Two-sided bounds on the π ionization energies of 4-chloroaniline

4-Chloroaniline, C₆H₆ClN, is the planar ring C(NH₂)–CH–CH–C(Cl)–CH–CH, numbered 1 to 6 in that order, with N7 on C1 and Cl8 on C4. The ring atoms lie on a circle in the yz plane, with z pointing from its centre to C1 and numbers increasing from +z towards +y, and outside bonds are radial (120° angles within substituents). Its bonds, and their symmetric copies, are C1–C2 = 1.41, C2–C3 = 1.39, C3–C4 = 1.40, C1–N7 = 1.38, C4–Cl8 = 1.76, N–H = 1.01 and C–H = 1.09 Å. Ĥ is the Coulomb Hamiltonian of 10 π electrons (56 more are frozen) in 8 orbitals: π₁² π₂² π₃² π₄² π₅² of Hartree–Fock (RHF) in cc-pVDZ, and the 3 virtual π combinations closest to the STO-3G space. Its rounded integrals define a finite-basis problem, not the continuum one. Energies are in eV, with totals counted from E(RHF) = −744.674 Eh. The Fock levels are π₁ −14.92 (21% on C1), π₂ −13.50 (42% on Cl8), π₃ −11.53 (41% on Cl8), π₄ −9.50 (26% each on C2 and C6), π₅ −7.75 (25% on C4), π₆ 6.31 (26% each on C3 and C5), π₇ 6.59 (35% on C1) and π₈ 12.48 (20% on C1). Percentages are uncertified weights of orbitals on atoms and, below, of vectors in excitations i → a of the RHF determinant (only the largest are listed).

ψ is the lowest of 616 ¹A₁ states (in C₂v). Bound the vertical ionization energies I₁ ≤ I₂ ≤ …, counted within each symmetry, to ²B₁ and ²A₂ states of C₆H₆ClN⁺ in the same orbitals, with trial spaces of up to n + 1 holes and n particles (1h, 2h1p, …) and sharp floors under higher levels. Bounds are rounded outwards. Widths are taken from the printed bounds; other table entries, intermediate steps and diagnostics use unrounded values.

As exceptions, the intervals for I + ε and comparisons between bounds come from the printed numbers. In the tables, the Ritz value θ₁ is an upper bound, and so is rounded up.

A converged Temple bound fixes ψ's energy at −1.7621. Counted from there, Ritz values θ_j are upper bounds on I_j. Let W be the Gram matrix of their residuals, with W₁₁ = σ₁². Let β_m be level m + 1, rounded down after an untimed diagonalization and proved by a Cholesky factorization, so that I_(m+1) ≥ β_m. If θ_m < β_m, the eigenvalues of the m×m matrix θ_j δ_jk − W_jk/√((β_m − θ_j)(β_m − θ_k)) are lower bounds on I₁ to I_m (Lehmann; Temple for m = 1).

²B₁ has 1204 states, beginning with 89% π₅ hole, 79% π₃ hole, 67% π₂ hole and 59% π₁ hole, and β₁ = 10.71, β₂ = 12.63 and β₃ = 13.27. The bare π₅ hole has θ = 7.748 + 1.762, and 30% of its variance is from 2h1p terms; its largest part is 12% π₄² π₅ → π₆². At 3h2p, θ₁ = 7.668, θ₂ = 10.864, W₁₁ = 3.683, W₂₂ = 5.053 and |W₁₂| = 0.7469. Temple gives I₁ ≥ 7.668 − 3.683/(10.71 − 7.668) ≈ 6.45. For m = 2 the diagonal is 7.668 − 3.683/4.962 = 6.93 and 10.864 − 5.053/1.766 = 8.00, and the coupling 0.7469/√(4.962×1.766) = 0.252, so I₁ ≥ 6.86 and I₂ ≥ 8.05.
space | size | ms | θ₁ | σ₁ | I₁ ≥ (m = 1) | I₁ ≥ (m = 2) | I₁ ≥ (m = 3) | I₂ without β₁ | I₃ without β₂
1h | 4 | 5 | 9.52 | 6.21 | −22.63 | – | – | ≤ 13.29 | ≤ 15.27
2h1p | 46 | 5 | 8.79 | 5.28 | −5.71 | −58.98 | – | [1.54, 12.20] | ≤ 14.24
3h2p | 246 | 10 | 7.67 | 1.92 | 6.45 | 6.86 | −4.75 | [8.05, 10.87] | [8.84, 12.89]
4h3p | 654 | 53 | 7.61 | 1.21 | 7.13 | 7.30 | 7.27 | [9.66, 10.77] | [9.94, 12.70]
5h4p | 1034 | 170 | 7.5719 | 0.236 | 7.5542 | 7.5609 | 7.5621 | [10.690, 10.721] | [12.31, 12.64]
6h5p | 1180 | 230 | 7.5713 | 0.113 | 7.5671 | 7.5686 | 7.5689 | [10.7105, 10.7198] | [12.583, 12.637]
At 5h4p, m = 3 is 1.8 times as tight as Temple. At 3h2p, m = 3 is 10 times looser than Temple.

²A₂ has 1148 states, beginning with 87% π₄ hole, 54% π₅² → π₆, 42% π₄ π₅ → π₇ and 25% π₄² → π₆, and β₁ = 14.37, β₂ = 15.82 and β₃ = 16.49. The bare π₄ hole has θ = 9.500 + 1.762, and 31% of its variance is from 2h1p terms; its largest part is 8.2% π₄ π₅² → π₇². At 2h1p, Temple gives I₁ ≥ 10.382 − 4.986²/(14.37 − 10.382) ≈ 4.14.
space | size | ms | θ₁ | σ₁ | I₁ ≥ (m = 1) | I₁ ≥ (m = 2) | I₁ ≥ (m = 3)
1h | 1 | 2 | 11.27 | 5.95 | −0.14 | – | –
2h1p | 34 | 4 | 10.39 | 4.99 | 4.14 | – | –
3h2p | 224 | 7 | 9.41 | 1.81 | 8.75 | −1.11 | –
4h3p | 626 | 31 | 9.34 | 0.978 | 9.14 | 9.18 | 9.19
5h4p | 993 | 120 | 9.3172 | 0.170 | 9.3114 | 9.3126 | 9.3130
6h5p | 1132 | 150 | 9.3168 | 0.0472 | 9.3162 | 9.3163 | 9.3163
At 5h4p, m = 3 is 1.4 times as tight as Temple. At 3h2p, m = 2 is 16 times looser than Temple.

The best bounds, including those from β, compare with Koopmans' theorem (ε is the Fock level, as rounded) as follows, for the distinct tabulated levels enclosed to within 2 eV:
state | largest part | I | width/I | Koopmans' −ε | I + ε
1 ²B₁ | 89% π₅ hole | [7.5689, 7.5713] | 0.032% | 7.75 | [−0.1811, −0.1787]
1 ²A₂ | 87% π₄ hole | [9.3163, 9.3168] | 0.0054% | 9.50 | [−0.1837, −0.1832]
2 ²B₁ | 79% π₃ hole | [10.7105, 10.7198] | 0.087% | 11.53 | [−0.8195, −0.8102]
3 ²B₁ | 67% π₂ hole | [12.63, 12.637] | 0.055% | 13.50 | [−0.870, −0.863]